Moment hierarchy for the spin-1/2 Heisenberg model on a 1/6-depleted kagome lattice, J = (1, 1, 0.2, 0.2)

Spins 1/2 sit on an infinite kagome lattice with 1/6 of its sites removed. Its 2D cell has five sites (A, B, C1, C2, D), and B(1,0) is B shifted by (1,0) cells. Each cell's eight bonds form four symmetry classes:
class 1, J₁ = 1: A–C1, A–C2 (making three-site paths)
class 2, J₂ = 1: A–B, A–B(1,0) (making chains)
class 3, J₃ = 0.2: B–C1, B–C2(−1,0) (making three-site paths)
class 4, J₄ = 0.2: C1–D(0,−1), C2–D (making three-site paths)
H = Σ J Sᵢ·Sⱼ counts each bond once, with ħ = 1. Bound the ground-state energy per site, e.

Bounds and proved ranges are rounded outwards (lower ends down, upper ends up), and a tiny safety margin can shift even round values. Gaps and percentages come from the printed numbers.

Let c₁, c₂, c₃, c₄ be the means of ⟨S·S⟩ over each class. Then e = 0.4 c₁ + 0.4 c₂ + 0.08 c₃ + 0.08 c₄. Squares give a first bound. Their four-spin terms cancel by S×S = iS, and an unbonded pair is given its extreme S·S.
Let S be A's spin, and L₁ the sum over C1, C2 and L₂ the sum over B, B(1,0). For U = −3S − 0.5 L₁ − 0.5 L₂ + iS×(L₁ + L₂) and V = 1.5 + S·(L₁ + L₂),
  0 ≤ U†·U + V² = 9 + 10S·L₁ + 10S·L₂ + L₁² + 2L₁·L₂ + L₂².
On average S·L₁ = 2c₁, S·L₂ = 2c₂, L₁² ≤ 2, L₁·L₂ ≤ 0.5 + 2c₃ and L₂² ≤ 2, so 20c₁ + 20c₂ + 4c₃ ≥ −14.
Let S be D's spin, and L₄ the sum over C1(0,1), C2. For U = −2S − 0.5 L₄ + iS×L₄ and V = 1 + S·L₄,
  0 ≤ U†·U + V² = 4 + 6S·L₄ + L₄².
On average S·L₄ = 2c₄ and L₄² ≤ 2, so 12c₄ ≥ −6.
Multiplying by 0.02 and 0.006667 and adding gives e ≥ −0.32001 + R, with the remainder R = −0.000004 c₄. Since c₄ ≤ 1/4, R ≥ −0.00001. So e ≥ −0.3201.

Any state bounds e from above. These repeat a unit along the given cell vectors, perhaps with commuting or disjoint gates on top, so that interval arithmetic can evaluate them on the infinite lattice.
optimized unit | repeated by | e ≤
five unentangled spins | (1,0) (0,1) | −0.2 + 10⁻⁶
five spins with 8 commuting gates exp(−iθSᶻSᶻ), one a bond, in local axes | (1,0) (0,1) | −0.2923
one 15-site cluster | (2,1) (1,−1) | −0.2920
one 15-site cluster joined by one 4-site gate | (2,1) (1,−1) | −0.2976

The matrix ⟨P†Q⟩ over any list of operators is positive semidefinite in every state. A ground state averaged over symmetries keeps its energy, so entries can be equated under translations and 2 point operations, and many vanish or coincide by spin symmetries and time reversal. Optimizing over the remaining entries, or moments, is a semidefinite program, whose dual certificate is verified in interval arithmetic. Lists are centred on A, B, C1 and D, with 1 included, and reach is the sum of an operator's sites' distances from the centre, in bonds. For example, with A, C1, B as sites 0 to 2, the matrix's real part, summed over components, includes
P \ Q | S₀ | S₁ | S₂ | iS₀×S₁ | iS₀×S₂
S₀ | 3/4 | c₁ | c₂ | −c₁ | −c₂
S₁ | c₁ | 3/4 | c₃ | c₁ | 0
S₂ | c₂ | c₃ | 3/4 | 0 | c₂
iS₀×S₁ | −c₁ | c₁ | 0 | 3/8 − (1/2)c₁ | (1/2)c₃
iS₀×S₂ | −c₂ | 0 | c₂ | (1/2)c₃ | 3/8 − (1/2)c₂

rung | operators added (how many at each centre) | moments | e ≥ | relative gap to −0.2976 | uncertified c₁, c₂, c₃, c₄ | seconds
1 | Sᵢ to reach 1 (5+5+4+3) | 13 | −0.6001 | 102% | −0.75, −0.75, 0.75, −0.75 | <0.1
2 | Sᵢ to reach 4 (31+31+29+27) | 166 | −0.6001 | 102% | −0.75, −0.75, 0.75, −0.75 | <0.1
3 | Sᵢ·Sⱼ on bonds to reach 4 (14+14+11+8) | 223 | −0.3633 | 22% | −0.42, −0.42, 0.25, −0.58 | <0.1
4 | Sᵢ×Sⱼ on bonds to reach 6 (24+24+22+20) | 553 | −0.3202 | 7.6% | −0.38, −0.37, 0.21, −0.46 | 0.2
5 | rank-2 SᵢSⱼ on bonds to reach 4 (14+14+11+8) | 553 | −0.3202 | 7.6% | −0.38, −0.37, 0.21, −0.46 | 0.2
6 | products of spins two steps apart to reach 2 (30+30+21+15) | 940 | −0.3118 | 4.8% | −0.36, −0.36, 0.20, −0.46 | 0.5
7 | three-spin products to reach 2 (24+24+12+4) | 1318 | −0.3086 | 3.7% | −0.37, −0.36, 0.21, −0.45 | 1
8 | Sᵢ to reach 5 (49+49+45+41); Sᵢ×Sⱼ on bonds to reach 8 (40+40+38+36); products of spins two steps apart to reach 4 (72+72+57+39); three-spin products to reach 5 (80+80+56+28) | 4495 | −0.3067 | 3.1% | −0.37, −0.35, 0.21, −0.43 | 28
Rank 2 is the symmetric traceless part of the tensor product, and pairs two steps apart get all three products. Three-spin products live on connected triples, as Sᵢ(Sⱼ·Sₖ) and Sᵢ·(Sⱼ×Sₖ). The levels of a two-arm star require 2c₄ ≥ −1, but rungs 1, 2 and 3 have −1.50, −1.50 and −1.16. Rung 4 has −0.92.

Starting from rung 7's −0.3086, each group of operators is either dropped or extended by one shell, and the extensions' gains were used to choose rung 8:
operators | e ≥ if dropped | next reach (how many) | moments | e ≥ if extended
Sᵢ | −0.3124 | 5 (49+49+45+41) | 1793 | −0.3085
Sᵢ·Sⱼ on bonds | −0.3087 | 5 (22+22+19+16) | 1467 | −0.3086
Sᵢ×Sⱼ on bonds | −0.3129 | 7 (36+36+34+32) | 1754 | −0.3082
rank-2 SᵢSⱼ on bonds | −0.3086 | 5 (22+22+19+16) | 1467 | −0.3086
products of spins two steps apart | −0.3097 | 3 (48+48+33+15) | 1532 | −0.3085
three-spin products | −0.3118 | 3 (48+48+32+20) | 1519 | −0.3077
Dropping Sᵢ×Sⱼ on bonds costs most, 0.0043 or 39% of that rung's gap. Of the extensions that were run, that of three-spin products gains most, 0.0009 or 8.2% of that rung's gap. Adding Sᵢ·Sⱼ on bonds gained 0.2368 at first, but only 0.0001 of that is lost by dropping them now.

Rung 8 raises the −0.3201 worked out above to −0.3067, with a separate certificate that isn't printed. So −0.3067 ≤ e ≤ −0.2976, which is 0.0976 to 0.1067 below the unentangled state's −0.2. Diagonalizing 20 sites with periods (2,1) (2,−1) gives an uncertified −0.3037. Minimizing and maximizing a mean under rung 7 and e ≤ −0.2976 bounds it too.
symmetry-averaged mean | rung 8, uncertified | best trial state | proved range
c₁ | −0.371 | −0.383 | −0.451 to −0.260
c₂ | −0.350 | −0.340 | −0.423 to −0.253
c₃ | 0.209 | 0.218 | not run
c₄ | −0.433 | −0.323 | −0.495 to −0.271
S·S on A–D (2 steps) | 0.192 | not run | 0.062 to 0.241
S·S on A–C1(1,0) (2 steps) | −0.134 | not run | −0.257 to 0.065
S·S on A–C1(−1,0) (3 steps) | −0.144 | not run | −0.294 to 0.101
S·S on A–C1(0,1) (3 steps) | −0.145 | not run | not run
S·S on A–D(1,0) (4 steps) | 0.137 | not run | not run

At other values of J₂, rung 7 and a state with commuting gates, its repeating unit and angles chosen afresh for each row, give these bounds, beside the rung's uncertified means:
J₂ | e ≥ | e ≤ | relative gap | c₁ | c₂ | c₃ | c₄ | S·S on A–D
0.25 | −0.2330 | −0.2121 | 9.9% | −0.49 | 0.05 | −0.16 | −0.35 | 0.16
0.5 | −0.2470 | −0.2329 | 6.1% | −0.45 | −0.24 | 0.18 | −0.42 | 0.20
0.75 | −0.2750 | −0.2608 | 5.4% | −0.41 | −0.31 | 0.21 | −0.43 | 0.20
1.25 | −0.3455 | −0.3262 | 5.9% | −0.34 | −0.38 | 0.21 | −0.46 | 0.19
1.5 | −0.3846 | −0.3617 | 6.3% | −0.31 | −0.40 | 0.20 | −0.46 | 0.18
2 | −0.4668 | −0.4357 | 7.1% | −0.27 | −0.42 | 0.19 | −0.47 | 0.16